Proving the ground-state spin of a seven-site cluster with 13 bonds as the repulsion varies

The seven sites have one orbital each, and the 13 bonds are 1–2–…–7, 1–3, 1–4, 1–6, 2–6, 3–5, 3–7 and 4–6. The Hamiltonian is H = −t Σ hᵢⱼ + U Σ nᵢ↑nᵢ↓, where hᵢⱼ = Σσ (c†ᵢσ cⱼσ + h.c.) hops along a bond. Here t = 1, so energies are in units of t.

E(S) is the finite model's lowest energy with four electrons and total spin S. Which spin is lowest at each point of 0.25 ≤ U ≤ 1.5?

Lower bounds are rounded down, intervals where the spin is proved are rounded inwards, and those that contain a crossing outwards. Percentages come from the printed intervals.

The one-electron levels are −3.910, −0.618, −0.342, 0, 0.554, 1.618 and 2.699, so four free electrons close a shell below a gap of 0.276. Values on a grid prove nothing in between, but each E is a minimum of functions linear in U, and so is concave. It therefore lies above the chord through any two lower bounds, between their points, and below the straight line ⟨H(U)⟩ of any one trial state, whose slope is that state's number of doubly occupied sites. The lower bounds below come from verified Cholesky factorizations (the numbers of multiplets are 196 for S = 0 and 210 for S = 1; 0.1 s in all), and the lines from the lowest state at each point, rounded upwards.

U | E(0) ≥ | line above E(0) | E(1) ≥ | line above E(1) | other spins ≥
0.25 | −8.8836 | −9.0516 + 0.6725U | −8.6907 | −8.779 + 0.3537U | −4.8708
0.93 | −8.4632 | −8.9895 + 0.5661U | −8.4645 | −8.7549 + 0.3124U | −4.8708
1 | −8.4239 | −8.9796 + 0.5558U | −8.4428 | −8.7511 + 0.3084U | −4.8708
1.5 | −8.2369 | −8.6879 + 0.3008U | −8.2955 | −8.7172 + 0.2813U | −4.8708

The lines above E(1) from U = 1 and 1.5 meet at U ≈ 1.2509, at a height of −8.3653. The nearest rival chord, under E(0), is at −8.3301 there and clears both ends too, so S = 1 on that whole interval. Between U = 0.93 and 0.25, the chord under E(0) minus the line −8.7549 + 0.3124U above E(1) goes from 0.001168 to −0.2068, which gives S = 1 from 0.93 down to 0.9262. The points were chosen one at a time, each near the middle of a long stretch that was still open. Using every interval's chords and the lines from its two ends, they decide this much:

point added | proved | share of the range left open
0.25 and 1.5 | S = 0 on (0.25, 0.79); S = 1 on (1.26, 1.5) | 38%
1 | S = 0 on (0.25, 0.915); S = 1 on (0.939, 1.5) | 1.9%
0.93 | S = 0 on (0.25, 0.9236); S = 1 on (0.9262, 1.5) | 0.21%

The singlet and the triplet cross somewhere in 0.9236 ≤ U ≤ 0.9262. At U = 0.93 their lines' slopes are 0.5661 and 0.3124, so raising U favours the triplet.